Bound states of a network with ten attractive vertices and one lead

The wires are AB, BC, CK, DG, HN, LM, MN of length 1; BD, CE, DF, EH, GH, GI, IJ, IK, IL, JM of length 2. A half-infinite lead starts at I. A continuous ψ has the energy ∫ψ′² + Σαψ(vertex)², with α = −2 at B, E, F, H, I, J, K, L, M and N; α = 0 at A, C, D and G. Count the levels λ = −κ² below the continuum, and bound them.

Bounds on λ and κ are rounded outwards (lower ones down, upper ones up), and for the supersolution κ coth κℓ is rounded down and κ/sinh κℓ up. Percentages and factors come from the printed bounds, and are rounded up.

For given vertex values, named after the vertices, the least energy is approached with ψ linear on the wires and nearly constant on the leads:

A² + B²/2 + 5C²/2 + 2D² − E² − 3F²/2 + 2G² − J² − K²/2 − L²/2 + M²/2 − 2AB − 2BC − BD − CE − 2CK − DF − 2DG − EH − GH − GI − 2HN − IJ − IK − IL − JM − 2LM − 2MN
= (A − B)² − (3/2)(F + D/3)² − (1/2)(B + 2C + D)² + (8/3)(D + 3C/8 − 3G/8)² − (E + C/2 + H/2)² − (J + I/2 + M/2)² − (1/2)(K + 2C + I)² − (1/2)(L + I + 2M)² + (11/4)(M + 5I/11 − 4N/11)² − (4/11)(N + 11H/4 − 5I/4)² + (51/8)(C + G/17 + 2H/51 + 8I/51)² + (109/68)(G − 35H/109 − 38I/109)² + (3695/1308)(H − 1921I/3695)² + (498/3695)I².

With seven negative squares, there are exactly seven negative levels.

Cutting every wire at its midpoint lowers all levels, and forcing ψ = 0 at a vertex's neighbours raises the lowest. Either way, each attractive vertex is left at the centre of a star, whose κ solves one equation.

vertex | cut star | pinned star
B, M | κ[2 tanh(κ/2) + tanh(κ)] = 2, κ ≤ 1.107 | unbound: Σ1/ℓ = 5/2 ≥ 2
E, J | κ[2 tanh(κ)] = 2, κ ≤ 1.2 | κ[2 coth(2κ)] = 2, κ ≥ 0.957
F | κ[tanh(κ)] = 2, κ ≤ 2.066 | κ[coth(2κ)] = 2, κ ≥ 1.99
H | κ[tanh(κ/2) + 2 tanh(κ)] = 2, κ ≤ 1.005 | unbound: Σ1/ℓ = 2 ≥ 2
I | κ[1 + 4 tanh(κ)] = 2, κ ≤ 0.623 | unbound: Σ1/ℓ = 2 ≥ 2
K, L | κ[tanh(κ/2) + tanh(κ)] = 2, κ ≤ 1.362 | κ[coth(κ) + coth(2κ)] = 2, κ ≥ 0.742
N | κ[2 tanh(κ/2)] = 2, κ ≤ 1.544 | unbound: Σ1/ℓ = 2 ≥ 2

So −4.27 ≤ λ₁ ≤ −3.96.

For given vertex values, the least energy plus κ²∫ψ² is a quadratic form. Its matrix Q has the diagonal α + κ×(leads) + Σκ coth κℓ and the off-diagonals −κ/sinh κℓ. At κ = 2.01, (κ coth κℓ, κ/sinh κℓ) is (2.083, 0.549) for ℓ = 1; (2.011, 0.073) for ℓ = 2. Rounded down and applied to (1, 1, 1, 1, 1, 20, 1, 1, 1, 1, 1, 1, 1, 1), Q gives

A: 2.083×1 − 0.549×1 = 1.534
B: 4.177×1 − 0.549×(1 + 1) − 0.073×1 = 3.006
C: 6.177×1 − 0.549×(1 + 1) − 0.073×1 = 5.006
D: 6.105×1 − 0.073×(1 + 20) − 0.549×1 = 4.023
E: 2.022×1 − 0.073×(1 + 1) = 1.876
F: 0.011×20 − 0.073×1 = 0.147
G: 6.105×1 − 0.549×1 − 0.073×(1 + 1) = 5.41
H: 4.105×1 − 0.073×(1 + 1) − 0.549×1 = 3.41
I: 8.054×1 − 0.073×(1 + 1 + 1 + 1) = 7.762
J: 2.022×1 − 0.073×(1 + 1) = 1.876
K: 2.094×1 − 0.549×1 − 0.073×1 = 1.472
L: 2.094×1 − 0.073×1 − 0.549×1 = 1.472
M: 4.177×1 − 0.073×1 − 0.549×(1 + 1) = 3.006
N: 2.166×1 − 0.549×(1 + 1) = 1.068

Such a positive vector with no negative row (a supersolution) makes Q positive semidefinite, so λ₁ ≥ −4.0401. In general Q has one negative pivot for each level below −κ². Take the pivots from A to N.

At κ = 2 they are 2.07, 4.00, 6.07, 6.08, 2.00, 0.00046, 5.93, 4.07, 8.00, 2.00, 2.03, 2.08, 4.00, 2.00, and at 1.999 the negative one is F's −0.00054, so −4.0000 ≤ λ₁ ≤ −3.9960.
At κ = 1.22 they are 1.45, 1.72, 3.78, 3.90, 0.465, −0.773, 3.77, 1.82, 4.16, 0.466, 0.511, 0.680, 1.12, 0.0056, and at 1.219 the negative ones are F's −0.77 and N's −0.00013, so −1.4884 ≤ λ₂ ≤ −1.4859.
At κ = 1.029 they are 1.33, 1.19, 3.13, 3.39, 0.103, −0.958, 3.25, 0.742, 3.26, 0.104, 0.039, 0.348, −1.58, 0.016, and at 1.028 the negative ones are F's −0.96, M's −1.7 and N's −0.14, so −1.0589 ≤ λ₃ ≤ −1.0567.
At κ = 0.979 they are 1.30, 1.06, 2.93, 3.25, 0.010, −1.01, 3.11, −6.46, 3.03, 0.011, 0.123, 0.175, −30.3, 0.017, and at 0.978 the negative ones are F's −1.0, H's −8.2, M's −55 and N's −0.0036, so −0.9585 ≤ λ₄ ≤ −0.9564.
At κ = 0.925 they are 1.27, 0.916, 2.68, 3.09, −0.090, −1.06, 2.98, 2.18, 2.78, −0.088, −0.0046, 0.311, 0.122, 2.64, and at 0.924 the negative ones are E's −0.092, F's −1.1, J's −0.090, K's −0.0073 and M's −0.026, so −0.8557 ≤ λ₅ ≤ −0.8537.
At κ = 0.822 they are 1.22, 0.657, 2.10, 2.73, −0.282, −1.15, 2.70, 1.34, 2.32, −0.275, −0.279, 0.068, −8.83, 0.0038, and at 0.821 the negative ones are E's −0.28, F's −1.2, J's −0.28, K's −0.28, M's −9.1 and N's −0.0022, so −0.6757 ≤ λ₆ ≤ −0.6740.
At κ = 0.614 they are 1.12, 0.188, −1.73, 4.00, −0.502, −1.31, 2.39, 0.796, 1.46, −0.648, 0.0022, −3.12, 0.168, −1.69, and at 0.613 the negative ones are C's −1.8, E's −0.50, F's −1.3, J's −0.65, K's −0.0066, M's −1.7 and N's −0.92, so −0.3770 ≤ λ₇ ≤ −0.3757.

Against those upper bounds, κ² of the deepest cut stars overstates the binding energies by at most 6.9%, 61%, 76%, 94%, 69%, a factor of 2.2 and a factor of 3.3, and the supersolution, with κ set just above the numerical ground state's, overstates the first by at most 1.2%.